The band edge of a layered potential

(a) A particle on the line has H = −d²/dx² + V (ħ²/2m = 1). V is periodic, and each period has layers of widths w = (1, 1/4, 1/2) and heights h = (0, 4, 3). Enclose the bottom E₀ of the spectrum.
(b) As in (a), with h = (0, 6, 3).

Bounds are rounded outwards (lower ones down, upper ones up), the free gap is rounded down, and the rank-one test's sum is rounded up. Percentages come from the rounded numbers as printed.

(a) The bottom belongs to a periodic function, and H ≥ V + W′ − W² for any W. The mean of V is μ = (1 + 3/2)/(7/4) = 10/7, an upper bound. With W′ = μ − V, W passes the interfaces at 0, 10/7, 11/14, 0 plus a constant, so centring it gives E₀ ≥ 10/7 − (5/7)² = 45/49 > 0.91836.

On one period −d²/dx² ≥ Δ(1 − |1⟩⟨1|), with Δ ≤ 4π²/(Σw)², the free gap, and |1⟩ the normalized constant. By Cauchy–Schwarz, H ≥ E if E < Δ and Σw/(h + Δ − E) ≤ Σw/Δ. Here 64π²/49 > 25/2 = Δ, and E = 121/100 passes the rank-one test: 100/1129 + 25/1529 + 50/1429 ≤ 0.139915 ≤ 7/50. So E₀ ≥ 121/100 = 1.21.

For an upper bound let g be periodic with mean zero and g″ = V − μ, so that ∫Vg = −∫g′². At depth t in each layer, the first-order correction is
  g = −3/224 + 19t/28 − 5t²/7: ∫g′² = 403/2352, ∫g² = 229/21504
  g = −11/224 − 3t/4 + 9t²/7: ∫g′² = 171/3136, ∫g² = 3629/1003520
  g = −5/32 − 3t/28 + 11t²/14: ∫g′² = 313/4704, ∫g² = 11843/1505280
In all ∫g′² = 131/448, ∫g² = 3173/143360 and ∫(V − μ)g² = 809/125440. So 1 + g gives E₀ ≤ 10/7 + (−131/448 + 809/125440)/(7/4 + 3173/143360) < 1.26721.

So 1.21000 ≤ E₀ ≤ 1.26721, a gap of 35% of the depth below V's mean (0.162). Numerically (uncertified) E₀ ≈ 1.266918. On the same scale the lower bounds 0.91836 and 1.21000 miss it by 215% and 35%, and the upper bounds 1.42858 and 1.26721 by 100% and 0.18%.

(b) The mean of V is μ = (3/2 + 3/2)/(7/4) = 12/7, an upper bound. With W′ = μ − V, W passes the interfaces at 0, 12/7, 9/14, 0 plus a constant, so centring it gives E₀ ≥ 12/7 − (6/7)² = 48/49 > 0.9795.

Here 64π²/49 > 25/2 = Δ, and E = 11/8 passes the rank-one test: 8/89 + 2/137 + 4/113 ≤ 0.13989 ≤ 7/50. So E₀ ≥ 11/8 = 1.375.

At depth t in each layer, the first-order correction is
  g = 3/224 + 3t/4 − 6t²/7: ∫g′² = 201/784, ∫g² = 3909/250880
  g = −3/32 − 27t/28 + 15t²/7: ∫g′² = 219/3136, ∫g² = 1497/200704
  g = −45/224 + 3t/28 + 9t²/14: ∫g′² = 171/1568, ∫g² = 663/71680
In all ∫g′² = 195/448, ∫g² = 4629/143360 and ∫(V − μ)g² = 2151/125440. So 1 + g gives E₀ ≤ 12/7 + (−195/448 + 2151/125440)/(7/4 + 4629/143360) < 1.4797.

So 1.3750 ≤ E₀ ≤ 1.4797, a gap of 44% of the depth below V's mean (0.236). Numerically (uncertified) E₀ ≈ 1.47847. On the same scale the lower bounds 0.9795 and 1.3750 miss it by 211% and 44%, and the upper bounds 1.7143 and 1.4797 by 100% and 0.52%.